A spin-1 Coulomb problem with Rashba coupling, in a Zeeman field

In effective atomic units, H = ½p² + 0.4(S_xp_y − S_yp_x) − S_z − 1/r, with spin-1 matrices S. Enclose E, the lowest level with J_z = L_z + S_z = 2 and odd parity in z, in the 3D continuum.

Bounds are rounded outwards (lower ones down, upper ones up). Gaps and percentages come from the printed numbers.

Without the attraction, H₀ has the lowest band ½p² − √((0.4p_y)² + (0.4p_x)² + 1²). At its minimum the spin lies along the field, and the energy is E₀ = −1.

Absorbing the coupling into a matrix gauge field costs at most (0.16 + 0.16)/2, so the diamagnetic inequality in z > 0 gives E ≥ −0.125 − 0.16 − 1 = −1.285. Giving 0.42p² to the attraction puts its lowest level in this sector, n = 3, at −(1/18)/0.84. Then the band of H₀ − 0.42p² starts at −1. Together, E ≥ −1.06614. From above, the trial function r² e^(−λr) with nℓ, m, spin = 3d, 1, +1 has ⟨H⟩ = 0.5λ² − (1/3)λ − 1, and λ = 0.33 gives E ≤ −1.05555.

To prove E ≥ ε, show that H − ε has no negative eigenvalue. For a share t of the kinetic energy, write H − ε = [t(p² + λ²)/2 − 1/r] + W. The bracket is diagonal in the Sturmians, which are Coulomb functions with the common exponent λ and ⟨1/r⟩ = 1. Its entries are tλn − 1, with n = radial nodes + ℓ + 1, so only the first few are negative. If W ≥ 0, then W ≥ WP(PWP)⁻¹PW for any projector P (Aronszajn), and with P on a few Sturmians that leaves a finite matrix. For one function φ, with w = ⟨s, Wφ⟩ on each Sturmian s, the determinant changes sign, so that one negative eigenvalue is lifted, if ⟨φ, Wφ⟩ + Σw²/(tλn − 1) < 0. Sturmians left out of a table have w = 0.

Project on one mixture φ = Σ c·s of Sturmians s, at t = 0.77, λ = 0.4 and ε = −1.0626. Then the band of H₀ − 0.385p² starts at −1. That covers ε + tλ²/2 = −1.001. With ⟨X⟩ for ⟨s, Xφ⟩ at λ = 0.4,
  w = ⟨s, Wφ⟩ = 0.092·n·c + 0.9826⟨1⟩ + 0.4⟨S_xp_y − S_yp_x⟩ − ⟨S_z⟩.
s (nℓ, m, spin) | c | ⟨1⟩ | ⟨S_xp_y − S_yp_x⟩ | ⟨S_z⟩ | w | tλn − 1 | w²/(tλn − 1)
3d, 1, +1 | 15 | 124.75 | −1.7321 | 124.75 | 1.2765 | −0.076 | −21.440
4d, 1, +1 | −4 | −85.928 | 0 | −85.928 | 0.023147 | 0.232 | 0.00231
4f, 2, 0 | 1 | 10.00000 | −25.98076 | 0 | −0.19830 | 0.232 | 0.169
5d, 1, +1 | 0 | 18.708 | 0.37796 | 18.708 | −0.17434 | 0.54 | 0.0563
5f, 2, 0 | 0 | −3.53553 | 8.00000 | 0 | −0.27401 | 0.54 | 0.139
5g, 3, −1 | 0 | 0 | −2.4495 | 0 | −0.97980 | 0.54 | 1.7778
5g, 1, +1 | 0 | 0 | −0.92582 | 0 | −0.37033 | 0.54 | 0.25397
Here Σ cw = 18.86 and the last column sums to −19.04. Their total is negative, which lifts the only negative eigenvalue, so E ≥ −1.0626.

Now P takes all Sturmians with n ≤ N. The upper bound is Rayleigh–Ritz's in the same shells, with its own λ, and both are checked in interval arithmetic.
N | functions | λ | t | lower | upper | gap/binding | seconds, given λ
3 | 1 | 0.4 | 0.83 | −1.0665 | −1.0554 | 0.18 | 0.009
4 | 3 | 0.4 | 0.77 | −1.0624 | −1.06064 | 0.029 | 0.009
5 | 7 | 0.4 | 0.76 | −1.06124 | −1.060913 | 0.0054 | 0.009
7 | 19 | 0.5 | 0.48 | −1.0609800 | −1.0609741 | 9.7e-5 | 0.01
9 | 37 | 0.5 | 0.48 | −1.06097533 | −1.060975080 | 4.1e-6 | 0.01
12 | 75 | 0.6 | 0.33 | −1.0609751072 | −1.0609751058 | 2.3e-8 | 0.02
The binding energy obeys 0.0609751058 ≤ E₀ − E ≤ 0.0609751072, and relative gaps use its lower end. The earlier lower bounds fall short of the best upper one by 367% (diamagnetic inequality), 8.5% (shared kinetic energy) and 2.7% (mixture).

Perturbation theory from −1/18 adds −1 at first order, and −0.16 (ℓ = 3) at second order. Its total, −1.216, is below the best lower bound by 254% of the binding energy.

Keeping only the lowest angular momenta, at N = 7 and the same λ, with t searched afresh:
max ℓ | its weight in ψ at N = 12 (uncertified) | lower | upper
2 | 0.9922 | −1.081 | −1.0555
3 | 0.0057 | −1.0635 | −1.06082
4 | 0.0020 | −1.06113 | −1.060962
5 | 1.2e-5 | −1.0609820 | −1.0609737

The best Ritz function's moments (uncertified), with the first trial's in brackets, are ⟨1/r⟩ ≈ 0.121 (0.110), ⟨r⟩ ≈ 9.60 (10.6), ⟨S_xp_y − S_yp_x⟩ ≈ −0.0301 (0) and ⟨S_z⟩ ≈ 0.994 (1.00).

Other levels, bounded the same way:
sector | level | lower | upper | level − E ≥ | ≤
J_z = 1, even in z | 1 | −1.530034 | −1.530033 | −0.469059 | −0.469057
J_z = 0, even in z | 1 | −1.153508 | −1.153506 | −0.092533 | −0.092530
J_z = 2, even in z | 1 | −1.140559 | −1.140558 | −0.079584 | −0.079582

Varying the Zeeman field:
Zeeman field | E₀ | binding at least | at most
0 | −0.08 | 0.092746 | 0.092747
0.5 | −0.5 | 0.067012 | 0.067014
1 | −1 | 0.060975 | 0.060976
2 | −2 | 0.058181 | 0.058182
4 | −4 | 0.056846 | 0.056848